The saturation field of a spin-(½, 3/2) Heisenberg strip with two sites and one pentagon per cell

Each cell n ∈ ℤ has spins aₙ and bₙ of lengths ½ and 3/2 (ħ = 1), and

H = H₀ − h Sᶻ_total, with H₀ = Σₙ [aₙ·bₙ + aₙ·aₙ₊₁ + bₙ·bₙ₊₂].

Bracket h_sat, the least h at which the polarized state is a ground state.

Upper bounds are rounded up.

The polarized state has ⟨H₀⟩ = 3/4 + 1/4 + 9/4 = 3.25 per cell. A magnon (one spin lowered by a step) of momentum k costs an eigenvalue of h + T, where the Hermitian matrix T has

T_aa = −2.5 + cos k, T_bb = −3.5 + 3 cos 2k, T_ab = 0.5√3.

With u = cos k, det(h + T) = h² + 6u²h + uh − 9h + 6u³ − 15u² − 6.5u + 15.5. This is h(h − 2) at k = 0 and h² − 4h + 1 at k = π. Over all k, the largest root in h occurs at k ≈ 0.501π. Below it a magnon lowers the energy, so h_sat ≥ h₁ ≈ 6.67952.

For each spin let ν = s − Sᶻ and β = S⁺/√(2s). Then, summing the quadratic form over sites, H = const + β†(h + T)β + V, with

V = Σₙ [ν(aₙ)ν(bₙ) + ν(aₙ)ν(aₙ₊₁) + ν(bₙ)ν(bₙ₊₂) + (h − 3.5) ν(bₙ)(ν(bₙ) − 1)/3].

Every part is nonnegative at h₁, so h_sat = h₁ exactly.

For comparison, H is the sum of the translates of

K = (1/2) (a₂·b₂ + a₃·b₃) + a₂·a₃ + b₁·b₃ − h[(1/2) (aᶻ₂ + aᶻ₃) + (1/3) (bᶻ₁ + bᶻ₂ + bᶻ₃)],

whose polarized state lies below all its states with 1, 2, 3 and 4 magnons beyond h ≈ 9.4805, 8.007, 6.578 and 5.526 respectively (no larger number needs more than the highest of these), so h_sat ≤ 9.481. Adding to K the best terms that cancel between translates gives 6.67953.

With coupling g on bₙ·bₙ₊₂, the cluster b₁…a₄ confirms each h₁ as h_sat to 0.00001:

g | h₁ | reached at
−1 | 2 + √3 ≈ 3.7321 | k = π
0.25 | 2 + √3 ≈ 3.7321 | k = π
0.5 | 4.0074 | k ≈ 0.519π
1.5 | 9.6056 | k ≈ 0.500π
2 | 12.5744 | k ≈ 0.500π
3 | 18.5467 | k ≈ 0.500π